Second-order bounds on the π population of C5 in 1H-tetrazole

1H-Tetrazole, CH₂N₄, is the planar ring NH–N–N–N–CH, numbered 1 to 5 in that order. The ring atoms lie on a circle in the yz plane, with z pointing from its centre to N1 and numbers increasing from +z towards +y, and outside bonds are radial. It has N1–N2 = 1.33, N2–N3 = 1.29, N3–N4 = 1.36, N4–C5 = 1.31, C5–N1 = 1.36, N–H = 1.01 and C–H = 1.09 Å. Ĥ is the Coulomb Hamiltonian of 6 π electrons (30 more are frozen) in 5 orbitals: π₁² π₂² π₃² of Hartree–Fock (RHF) in cc-pVDZ, and the 2 virtual π combinations closest to the STO-3G space. Its rounded integrals define a finite-basis problem, not the continuum one. Energies are in Eh, with totals counted from E(RHF) = −256.773 Eh. The Fock levels are π₁ −0.675 (35% on N1), π₂ −0.454 (43% on N1), π₃ −0.413 (34% each on C5 and N2), π₄ 0.208 (39% on N2) and π₅ 0.269 (40% on N4). Percentages are uncertified weights of orbitals on atoms and, below, of vectors in excitations i → a of the RHF determinant (only the largest are listed).

ψ is the lowest of 50 ¹A′ states (in Cs), and A is the π population of C5, the number of electrons in its atomic orbital. Operators are projected on these states. Atomic orbitals are the valence STO-3G functions, projected on the active orbitals and Löwdin-orthogonalized. Enclose ⟨A⟩ in ψ with a width quadratic in the error of the trial states φ: the normalized Møller–Plesset wavefunctions through a given order. A sharp floor under the second level may be used. Bounds are rounded outwards. Widths are taken from the printed bounds; other table entries, intermediate steps and diagnostics use unrounded values.

As exceptions, shares of the width and ratios quoted in the text come from the printed numbers. The bound s on the sine of φ's angle to ψ is rounded up.

The one-electron matrix of A has the rounded eigenvalues 0 (×4), 1. Filling the unrounded ones from either end with 3 pairs gives A₋ = 0 ≤ A ≤ A₊ = 2. The second ¹A′ level (35% π₂ → π₄), rounded down, is β = 0.256. A verified Cholesky factorization of Ĥ − β plus a rank-one term proves that only ψ lies below it (this step needs the whole matrix, and is not timed below). Let E and a be the means in φ, r = (Ĥ − E)φ, σ = ‖r‖ and f = (A − a)φ. By Temple and Eckart, the sine of φ's angle to ψ is at most s = σ/√(σ² + (β − E)²).

For x ⊥ φ, subtracting [Ĥ, |x⟩⟨φ| − |φ⟩⟨x|] from A leaves ⟨A⟩ unchanged since ψ is an eigenstate (the hypervirial theorem). In φ, the mean becomes a′ = a − 2⟨r, x⟩ and the spread ρ = ‖f − Kx‖, where K is Ĥ − E projected off φ. Splitting ψ along and across φ then puts ⟨A⟩ between a′ ∓ 2sρ + s²(A∓ − a′ ∓ 2σ‖x‖), and solving Kx ≈ f removes the term linear in s.

Order 4 has E = −0.0613 and σ = 0.01014, so s = 0.01014/√(0.01014² + 0.3173²) ≈ 0.0320. It has a = 0.98706, ‖f‖ = 0.6141 and ⟨r, f⟩ = −0.000421. On f, K has mean 0.52266 and root mean square 0.53661, so the best multiple is x = (0.52266/0.53661²) f = 1.82 f, with ρ = 0.6141×√(1 − (0.52266/0.53661)²) ≈ 0.139. With x minimizing ρ among m vectors f, Kf, …:
m | ms | ρ | ‖x‖ | a′ | 2sρ | lower | upper
0 | – | 0.614 | 0 | 0.98706 | 0.0392 | 0.946 | 1.028
1 | 0.7 | 0.139 | 1.11 | 0.98858 | 0.00889 | 0.978 | 0.999
2 | 2 | 0.0585 | 1.22 | 0.98903 | 0.00374 | 0.9842 | 0.9939
4 | 3 | 0.00922 | 1.26 | 0.98903 | 0.000589 | 0.9874 | 0.9907
8 | 5 | 0.000594 | 1.26 | 0.98900 | 3.79×10⁻⁵ | 0.9879 | 0.9901
16 | 7 | 4.33×10⁻⁷ | 1.26 | 0.98900 | 2.77×10⁻⁸ | 0.9879 | 0.9901

At m = 8 the bounds are 0.98900 − 3.79×10⁻⁵ − 0.00102×(0.989 + 0.026) and 0.98900 + 3.79×10⁻⁵ + 0.00102×(1.011 + 0.026). The two terms in ρ are then 3.4% of the width, against 96% at m = 0. The last x is 47% π₃ → π₅, 27% π₃ → π₄ and 9.1% π₁ → π₅, and its largest contributions to a′ − a are 0.00054 (π₃ → π₅), 0.00051 (π₃² → π₄ π₅) and −0.00035 (π₂ π₃ → π₄²).

Diagonalization gives 0.9889944, from which these errors are counted. Each row uses the first m within 15% of its best width, and the last column divides its width by 0.0245, the distance from RHF's 0.9645 to the uncertified true 0.9890 (A₋ or A₊ marks a bound no better than that):
φ | dimension | σ | s | error of a | of the last a′ | width at m = 0 | m used | lower | upper | relative width
RHF | 1 | 0.232 | 0.672 | −0.024 | 0.0021 | 2.0 | 4 | 0.1 | 1.9 | 73
order 1 | 28 | 0.0955 | 0.298 | −0.022 | 0.0010 | 0.96 | 4 | 0.86 | 1.12 | 11
order 2 | 50 | 0.0438 | 0.138 | −0.011 | 0.00015 | 0.40 | 4 | 0.965 | 1.014 | 2.0
order 3 | 50 | 0.0209 | 0.0658 | −0.0047 | 1.5×10⁻⁵ | 0.19 | 8 | 0.9844 | 0.9937 | 0.38
order 4 | 50 | 0.0101 | 0.0320 | −0.0019 | 9.0×10⁻⁷ | 0.082 | 8 | 0.9879 | 0.9901 | 0.090
order 6 | 50 | 0.00244 | 0.00769 | −0.00027 | 2.3×10⁻⁸ | 0.020 | 8 | 0.98892 | 0.98907 | 0.0061
order 8 | 50 | 0.000571 | 0.00180 | −2.6×10⁻⁵ | <10⁻⁸ | 0.0045 | 16 | 0.9889911 | 0.9889977 | 0.00027

From order 1 to order 8, s falls 170-fold, the plain width 210-fold and the corrected one 39000-fold. The RHF value, 0.96449676, is first excluded by order 2, and order 8 proves that correlation in this space raises ⟨A⟩ by 0.0244943 to 0.0245010. Of the uncertified shift, 0.0245, changes of occupation (chiefly π₁ −0.028, π₂ −0.041, π₃ −0.073, π₄ +0.079 and π₅ +0.062) supply 0.0067. The other 0.0178 is off-diagonal, A_pq times the density matrix, with its largest terms from π₃–π₄ (2×0.243×0.0143 ≈ 0.0069), π₁–π₄ (2×0.161×0.0154 ≈ 0.0050) and π₁–π₅ (2×0.224×0.00970 ≈ 0.0043).